Two qubits with ZZ coupling, and two modes with transverse and longitudinal coupling

With Pauli matrices X, Y, Z and untruncated oscillators a and b, in units of a's quantum,
H = Z₁ + Z₂ + Z₁Z₂ + a†a + 0.5b†b + 0.3(X₁ + X₂)(a + a†) + 0.3Z₂(b + b†).
Bound the ground energy E from below, by sums of squares and by constraints on the ground state's moments.

Bounds are rounded outwards (lower ones down, upper ones up). Gaps and percentages come from the printed numbers, unless stated otherwise.

H is real and commutes with Z₁Z₂(−1)^(a†a). A Ritz state with up to 8 quanta gives E ≤ −1.34749397, which is S ≈ 0.347 below the uncoupled level at −1.000. Dropping the squares A†A with A = 0.3(X₁ + X₂) + a and 0.5A†A with A = 0.6Z₂ + b leaves −0.36 + Z₁ + Z₂ − 0.18X₁X₂ + Z₁Z₂, so E ≥ −1.5400, a gap of 0.55 S.

Any other squares A†A may be dropped too, if what remains acts on the qubits alone. Letting A combine a, a†, b, b† and qubit operators of the same symmetry gives −1.3880, closing 79% of that gap. Further terms in A, the best pair first, with the runners-up in brackets:
iY₂b and iY₂b†: −1.3710, 88% closed (in their place, the pair with iY₂a would reach about −1.3710 and that with Z₁Z₂a −1.3786).
Z₂a and Z₂a†: −1.3620, 92% closed (in their place, the pair with Z₁Z₂a would reach about −1.3624 and that with X₁Z₂b −1.3630).
X₁Z₂b and X₁Z₂b†: −1.3565, 95% closed (in their place, the pair with iY₁b would reach about −1.3576 and that with Y₁Y₂b −1.3583).
iY₁X₂a and iY₁X₂a†: −1.3536, 97% closed (in their place, the pair with Z₁a would reach about −1.3537 and that with Z₁X₂b −1.3540).
Z₁X₂b and Z₁X₂b†: −1.3516, 98% closed (in their place, the pair with X₂b would reach about −1.3519 and that with iY₁b −1.3522).

Pruned and rounded, such a certificate is H = R + Σ Qᵢⱼvᵢ†vⱼ, with Q positive semidefinite and given by its lower triangle:
v = (X₁, iY₁, X₂, X₁Z₂, iY₁Z₂, a, a†, iY₂b, iY₂b†),
Q = [0.397; −0.278, 0.22; 0, 0.016, 0.249; 0.274, −0.22, −0.059, 0.251; −0.28, 0.226, 0, −0.222, 0.238; 0.227, −0.063, 0.265, −0.066, −0.069, 0.968; 0.073, −0.063, 0.035, 0.066, −0.069, 0, 0.032; −0.002, −0.004, −0.264, −0.015, 0.009, −0.003, −0.072, 0.484; −0.002, 0.004, −0.036, 0.015, 0.009, −0.072, −0.003, 0, 0.016].
Expanding reproduces H's terms with oscillators, for example:
X₁a: 0.227 + 0.073 = 0.3
X₂a: 0.265 + 0.035 = 0.3
Z₂b: 0.264 + 0.036 = 0.3
a†a: 0.968 + 0.032 = 1
b†b: 0.484 + 0.016 = 0.5
iY₁a: 0.063 − 0.063 = 0
X₁Z₂a: −0.066 + 0.066 = 0
iY₁Z₂a: 0.069 − 0.069 = 0
X₁X₂b: −0.015 + 0.015 = 0
iX₁Y₂b: −0.002 + 0.002 = 0
What remains is R = −1.403, so E ≥ −1.403. This short version closes 71% of the first gap.

Allowing every A that is linear in the oscillators is the same as minimizing ⟨H⟩ over moments of degree 2 with all ⟨A†A⟩ ≥ 0, and gives −1.3490. An eigenstate also has ⟨[H, O]⟩ = 0, which that optimum violates. Of the most violated cases, these four gain most, with shares from unrounded bounds:
[H, Z₂b] = −0.3 − 0.5Z₂b − 0.6i(Y₂ab + Y₂a†b) has the mean 0.0060. Imposed alone, it closes 2.9% of what is left.
[H, X₂a] = −0.3 − 0.3X₁X₂ − X₂a + 2iY₂a + 2iZ₁Y₂a + 0.6i(Y₂ab + Y₂b†a) has the mean 0.0078. Imposed alone, it closes 1.3% of what is left.
[H, Z₁b] = −0.3Z₁Z₂ − 0.5Z₁b − 0.6i(Y₁ab + Y₁a†b) has the mean −0.0041. Imposed alone, it closes 1.2% of what is left.
[H, X₁b†a] = −0.3b† + 0.3(X₁Z₂a − X₁X₂b†) − 0.5X₁b†a + 2iY₁b†a + 2iY₁Z₂b†a has the mean −0.0035. Imposed alone, it closes 1.2% of what is left.
A ground state has ⟨O†[H, O]⟩ ≥ 0 as well, since O cannot lower its energy. The cases that limit the fourth moments are
O = a²: ⟨0.6(X₁a†²a + X₂a†²a) + 2a†²a²⟩ ≤ 0.
O = ab: ⟨0.3(Z₂a†b†a + X₁a†b†b + X₂a†b†b) + 1.5a†b†ab⟩ ≤ 0.
O = b²: ⟨0.6Z₂b†²b + b†²b²⟩ ≤ 0.

In the table O runs over the products whose commutator fits the degree, and ⟨Oᵢ†[H, Oⱼ]⟩ is a positive matrix.
constraints | moments | lower bound | gap/S | time
degree 2: squares | 65 | −1.3490 | 0.0043 | 10 ms
and [H, O] | 65 | −1.3487 | 0.0035 | 20 ms
and O†[H, O] | 65 | −1.3487 | 0.0035 | 30 ms
degree 4: squares alone | 291 | −1.3490 | 0.0043 | 0.2 s
and O†[H, O] for O = a², ab, b² | 291 | −1.347507 | 3.8e-5 | 0.1 s
and [H, O] | 291 | −1.3475030 | 2.6e-5 | 0.2 s
and O†[H, O] | 291 | −1.34749399 | 5.8e-8 | 0.7 s
Squares of degree 4 alone gain nothing, as their quartic terms cannot cancel. The solver's residuals are bounded with the ground state's ‖aᵏψ‖ ≤ 0.6ᵏ and ‖bᵏψ‖ ≤ 0.6ᵏ, which follow from taking those powers for O. Maximizing ⟨H⟩ under the last row's constraints gives E ≤ −1.34680 with no trial state.

With ⟨H⟩ held below the Ritz bound, the sixth row encloses these moments of the equal mixture of ground states:
moment | first row's optimum (uncertified) | proved
⟨Z₁⟩ | −0.074 | [0.108, 0.115]
⟨Z₂⟩ | −0.433 | [−0.355, −0.349]
⟨Z₁Z₂⟩ | −0.470 | [−0.738, −0.728]
⟨X₁a⟩ | −0.356 | [−0.3576, −0.3573]
⟨X₂a⟩ | −0.273 | [−0.2698, −0.2696]
⟨Z₂b⟩ | −0.473 | [−0.4547, −0.4542]
⟨a²⟩ | 0.189 | [0.1881, 0.1882]
⟨a†a⟩ | 0.168 | [0.1648, 0.1650]
⟨b†b⟩ | 0.243 | [0.2214, 0.2220]